Quantum Max Cut on a graph with 9 vertices and 14 edges

On 9 qubits, hᵢⱼ = (1 − SWAPᵢⱼ)/2 projects on a singlet. Bound the top eigenvalue λ of Σ hᵢⱼ over the 14 edges 1–2, 1–4, 2–3, 2–4, 3–4, 3–5, 4–5, 5–6, 5–8, 6–7, 6–8, 7–8, 7–9, 8–9.

Bounds are rounded outwards (lower ones down, upper ones up). Percentages come from the printed bounds, and the share of λ that the matching achieves is rounded down.

Any state's score bounds λ from below. A maximum cut, {1,3,4,6,8,9} | {2,5,7}, misses 1–4, 3–4, 6–8, 8–9, and scores 10/2 as a product state. Singlets on the matching 1–4, 3–5, 6–8, 7–9 leave 1/4 on the other edges, and score 4 + 10/4 = 6.5.

From above, a star of d edges has Σh ≤ (d+1)/2, so the positive parts of 2⟨h⟩ − 1 form a fractional matching. Its dual, yᵢ + yⱼ ≥ 1 with y = 1/2 on every vertex, gives λ ≤ (14 + 4.5)/2 = 9.25.

Squares of Hermitian operators are nonnegative, and expand by h² = h and {hᵢⱼ, hᵢₖ} = (hᵢⱼ + hᵢₖ − hⱼₖ)/2. Images are under (1 9)(2 7)(3 6)(4 8).
  (4 − 2h₁₂ − 3h₂₃ − h₂₄)² = 16 − 8h₁₂ − 10.5h₂₃ − 4.5h₂₄ − 3h₁₃ − h₁₄ − 1.5h₃₄, weight 11, 2 images
  (7 − 5h₂₃ − 3(h₃₄ + h₃₅))² = 49 − 30h₂₃ − 21(h₃₄ + h₃₅) − 7.5(h₂₄ + h₂₅) − 4.5h₄₅, weight 5, 2 images
  (5 − 3(h₁₄ + h₄₅) − h₃₄)² = 25 − 15(h₁₄ + h₄₅) − 6h₃₄ − 1.5(h₁₃ + h₃₅) − 4.5h₁₅, weight 5, 2 images
  (6 − 2(h₃₅ + h₅₆) − 3(h₄₅ + h₅₈))² = 36 − 12(h₃₅ + h₅₆) − 16.5(h₄₅ + h₅₈) − 3(h₃₄ + h₃₈ + h₄₆ + h₆₈) − 2h₃₆ − 4.5h₄₈, weight 4
  (3 − 2(h₁₂ + h₁₄ + h₂₄))² = 9 − 6(h₁₂ + h₁₄ + h₂₄), weight 30, 2 images
  (3 − 2(h₃₄ + h₃₅ + h₄₅))² = 9 − 6(h₃₄ + h₃₅ + h₄₅), weight 17, 2 images
The weighted sum is ≥ 0, with constant 2×11×16 + 2×5×49 + 2×5×25 + 4×36 + 2×30×9 + 2×17×9 = 2082. Dropping non-edges, each coefficient of −h should reach 266:
  1–2, 7–9: 11×8 + 30×6 = 268
  1–4, 8–9: 11×1 + 5×15 + 30×6 = 266
  2–3, 6–7: 11×10.5 + 5×30 = 265.5, short by 0.5 each
  2–4, 7–8: 11×4.5 + 5×7.5 + 30×6 = 267
  3–4, 6–8: 11×1.5 + 5×21 + 5×6 + 4×3 + 17×6 = 265.5, short by 0.5 each
  3–5, 5–6: 5×21 + 5×1.5 + 4×12 + 17×6 = 262.5, short by 3.5 each
  4–5, 5–8: 5×4.5 + 5×15 + 4×16.5 + 17×6 = 265.5, short by 0.5 each
Since h ≤ 1, λ ≤ (2082 + 10)/266 < 7.8647.

Diagonalization certifies 7.33781 ≤ λ ≤ 7.33782. Measured from the lower end, the stars are 26% off and these squares 7.2%. At level k of a hierarchy, a semidefinite program finds the best sum of squares of degree-k polynomials in Paulis or swaps:
  Pauli level 1 (20 moments): λ ≤ 9.2968, 27% off
  swap level 1 (218 moments): λ ≤ 7.4615, 1.7% off
  Pauli level 2 (218 moments, 0.1 s): λ ≤ 7.3748, 0.50% off
  swap level 1 plus products of two edges (639 moments, 0.6 s): λ ≤ 7.33782, <0.001% off

Uncertified ⟨h⟩ at swap level 1 (in brackets, the top eigenstate), for one edge of each symmetry class: 0.50 (0.50) on 1–2, 0.71 (0.76) on 1–4, 0.84 (0.85) on 2–3, 0.25 (0.19) on 2–4, 0.37 (0.46) on 3–4, 0.45 (0.37) on 3–5, 0.60 (0.53) on 4–5. The relaxation puts 12.076 on the 36 pairs within {1…9}, where a total spin ≥ 1/2 allows (9 − 1)(9 + 3)/8 = 12. That constraint alone gives 7.4585, closing 2% of the gap. Summed before rounding, the relaxation puts 3.731 on 1–2, 1–4, 2–3, 2–4, 3–4, 3–5, 4–5, whose top eigenvalue is ≈ 3.707. That constraint with its symmetry images gives 7.4143, closing 38% of the gap.

Total spin 9/2 scores 0. For each lower total spin S, the top eigenvalue, and its bound from swap level 1 with ⟨hS²⟩ = S(S+1)⟨h⟩ imposed:
  S = 7/2, irrep [8,1], dimension 9 − 1 = 8: x/2 ≈ 2.882, where x⁴ − 16x³ + 92x² − 223x + 189 = 0; bound 2.895
  S = 5/2, irrep [7,2], dimension 36 − 9 = 27: 5.023; bound 5.137
  S = 3/2, irrep [6,3], dimension 84 − 36 = 48: 6.471; bound 6.656
  S = 1/2, irrep [5,4], dimension 126 − 84 = 42: 7.338; bound 7.447
Only S = 1/2 has a bound reaching λ.

By the printed squares alone, the matching achieves 6.5/7.8647 ≥ 82.6% of λ.